A moment bootstrap for the ionic Hubbard model on the honeycomb lattice at n = 1

Spin-½ electrons move on an infinite two-dimensional lattice with sites A and B in each cell. Each cell's bonds, with the far end's cell offset in brackets, are A–B, B–A(1,0), B–A(0,1). Each site has three bonds.

  H = −Σ_bonds t T_ij + Σ_sites [(U/2) q_i² + ε q_i],

with T_ij = Σ_σ (c†_iσ c_jσ + h.c.) and q_i = n_i − 1. Here t = 1 and U = 4; ε = −3 on A; ε = 3 on B. There is n = 1 electron per site, and e is the ground-state energy per site. Which families of operators raise the lower bound on e most?

Bounds on e are rounded outwards (lower ones down, upper ones up). Gaps and percentages come from the rounded bounds.

For any operators O_a, the matrix ⟨O_a† O_b⟩ is positive semidefinite. The expectation values (moments) of a ground state averaged over the symmetries of H, particle–hole included, obey this. So the least energy of all symmetric moments that do, and that have the given density, is a lower bound, which a sum of squares certifies. Sites are named by position, so B10 is site B of cell (1,0). The equations of motion
  [c↑(A11), H] = −[c↑(B01) + c↑(B10) + c↑(B11)] − 3 c↑(A11) + 4(n↓(A11) − ½) c↑(A11),
  [c↑(B00), H] = −[c↑(A00) + c↑(A01) + c↑(A10)] + 3 c↑(B00) + 4(n↓(B00) − ½) c↑(B00)
suggest which O to try.

Positive density matrices on single bonds, kept throughout, give e ≥ −2.91649. At that optimum the amplitudes g = ⟨c†_i↑ c_j↑⟩ around site A have Σg² = 3 × 0.423² ≈ 0.537, above Pauli's limit ⟨n↑⟩(1 − ⟨n↑⟩) = 0.751 × 0.249 ≈ 0.187. Operators are taken from windows: those of radius 0 to 3, counted in bonds, around the sites A00 B00 hold 2, 6, 14 and 24 sites. Taking as O every c_i and c†_i in the largest window gives −1.91610. That optimum has Σg² = 3 × 0.225² ≈ 0.152. The site is empty, spin up, spin down or doubly occupied with probabilities 0, 0.218, 0.218 and 0.564, for which Cauchy–Schwarz allows 0.218(√0 + √0.564)² ≈ 0.123, so no state has these moments. Adding b_iσ = (2n_i,−σ − 1)c_iσ gives −1.83577. With windows of radius 0, 1, 2 and 3 this bound is −2.91649, −1.89450, −1.84831 and −1.83577.

Upper bounds come from trial states. Uncorrelated sites, filled at random so as to minimize just the on-site terms, have energy −1. A Hartree–Fock state with no appreciable local spins and about equal densities on equivalent sites gives e ≤ −1.79411. Separate strips holding 11/12 of the bonds, in matrix-product states of bond dimension 120, give e ≤ −1.76309. A gap is the distance from a lower bound to −1.79411, relative to the energy −1 + 1.79411 = 0.79411 gained over the uncorrelated sites.

Each round now tries every remaining family and keeps the best. One-site operators fill the window of radius 3, and the others that of radius 2, which has 15 bonds. Here a pair i, j is a bond; a triple i, j, k is any three connected sites; l is two bonds from i; S is the spin. Adjoints and all spin components are included. The 4-site ρ is the density matrix of the sites A00 B00 A01 A10. A ground state also has ⟨[H, O]⟩ = 0, which is tried for number-conserving O of low degree whose equation needs no new moments. Trials above a size limit were skipped. Each entry is the rise of the rounded lower bound, in percent of the distance 0.04166 from −1.83577 to the upper bound, and 0 stands for anything under 0.05.
family | new moments at first | round 1 | round 2 | round 3 | round 4
{n_i, n_i², S_i, c†_i c_j} | 143 | 0 | 0 | 0.4 | not tried
{c_i c_i, c_i c_j} | 50 | 0 | 0 | 0.5 | kept
q_i c_j | 90 | 13.2 | 2.4 | not tried | not tried
S_i c_j | 120 | 21.1 | kept | kept | kept
c†_i c_j c_j | 90 | 3.6 | 1.5 | not tried | not tried
c†_i c_j c_k | 995 | 6.8 | 4.7 | kept | kept
q_i q_j c_k | 388 | 0 | 0 | not tried | not tried
c_i c_l | 58 | 0 | 0 | 0.1 | not tried
q_i c_l | 190 | 1.0 | 0.3 | not tried | not tried
S_i c_l | 266 | 2.4 | 3.0 | not tried | not tried
S_i S_l | 79 | 0 | 0 | 0 | 0
4-site ρ | 195 | 6.5 | 2.3 | not tried | not tried
⟨[H, O]⟩ = 0 | 0 | 1.1 | 0.3 | 0.5 | 0.5
Once c†_i c_j c_k is in, the gain from {c_i c_i, c_i c_j} grows from 0% to 0.5%. Most of what q_i c_j offered in round 1 is also supplied by S_i c_j.

In the ladder each row adds to those above it. The last columns are some uncertified means at one optimum. Sums and limits use their unrounded values.
added | moments | largest matrix | seconds for this solve alone | lower bound | gap | q_i² on A | q_i on A | q_i² on B | q_i on B | T_ij | Σg² | its Cauchy–Schwarz limit
bonds only | 10 | 4 | <0.1 | −2.91649 | 141% | 0.565 | 0.502 | 0.565 | −0.502 | 1.693 | 0.537 | 0.179
c_i | 24 | 24 | <0.1 | −1.91610 | 15% | 0.564 | 0.564 | 0.564 | −0.564 | 0.902 | 0.152 | 0.123
b_i | 54 | 48 | <0.1 | −1.83577 | 5.2% | 0.685 | 0.668 | 0.685 | −0.668 | 0.802 | 0.120 | 0.132
S_i c_j | 174 | 78 | 0.3 | −1.82697 | 4.1% | 0.701 | 0.679 | 0.701 | −0.679 | 0.794 | 0.118 | 0.131
c†_i c_j c_k | 1481 | 210 | 20 | −1.82503 | 3.9% | 0.704 | 0.681 | 0.704 | −0.681 | 0.793 | 0.118 | 0.131
{c_i c_i, c_i c_j} | 1517 | 210 | 19 | −1.82482 | 3.9% | 0.704 | 0.681 | 0.704 | −0.681 | 0.792 | 0.118 | 0.130
⟨[H, O]⟩ = 0 | 1517 | 210 | 16 | −1.82462 | 3.8% | 0.706 | 0.683 | 0.706 | −0.683 | 0.792 | 0.118 | 0.130
A spin with three neighbours has Σ_j S_i·S_j ≥ −1.25. In the row 'b_i', site A holds a spin with probability 0.314, which allows −0.393, yet the sum is −0.422. The later rows respect this to 0.01 at that site.

From the bound −1.82462 after round 4, leaving out c_i costs 0.06368; b_i costs 0.00848; S_i c_j costs 0.00591; c†_i c_j c_k costs 0.00222; {c_i c_i, c_i c_j} costs 0.00021; ⟨[H, O]⟩ = 0 costs 0.00020.

The gap 0.03051 of the best bound splits among the terms of H by the difference of their uncertified means:
term | coefficient per site | mean in the bound | in the best trial state | part of the gap
q_i² on A | 1 | 0.7056 | 0.7581 | 0.053
q_i on A | −1.5 | 0.6825 | 0.7185 | −0.054
q_i² on B | 1 | 0.7056 | 0.7581 | 0.053
q_i on B | 1.5 | −0.6825 | −0.7185 | −0.054
T_ij | −1.5 | 0.7922 | 0.7699 | 0.033

Result: −1.82462 ≤ e ≤ −1.79411, a gap of 3.8%.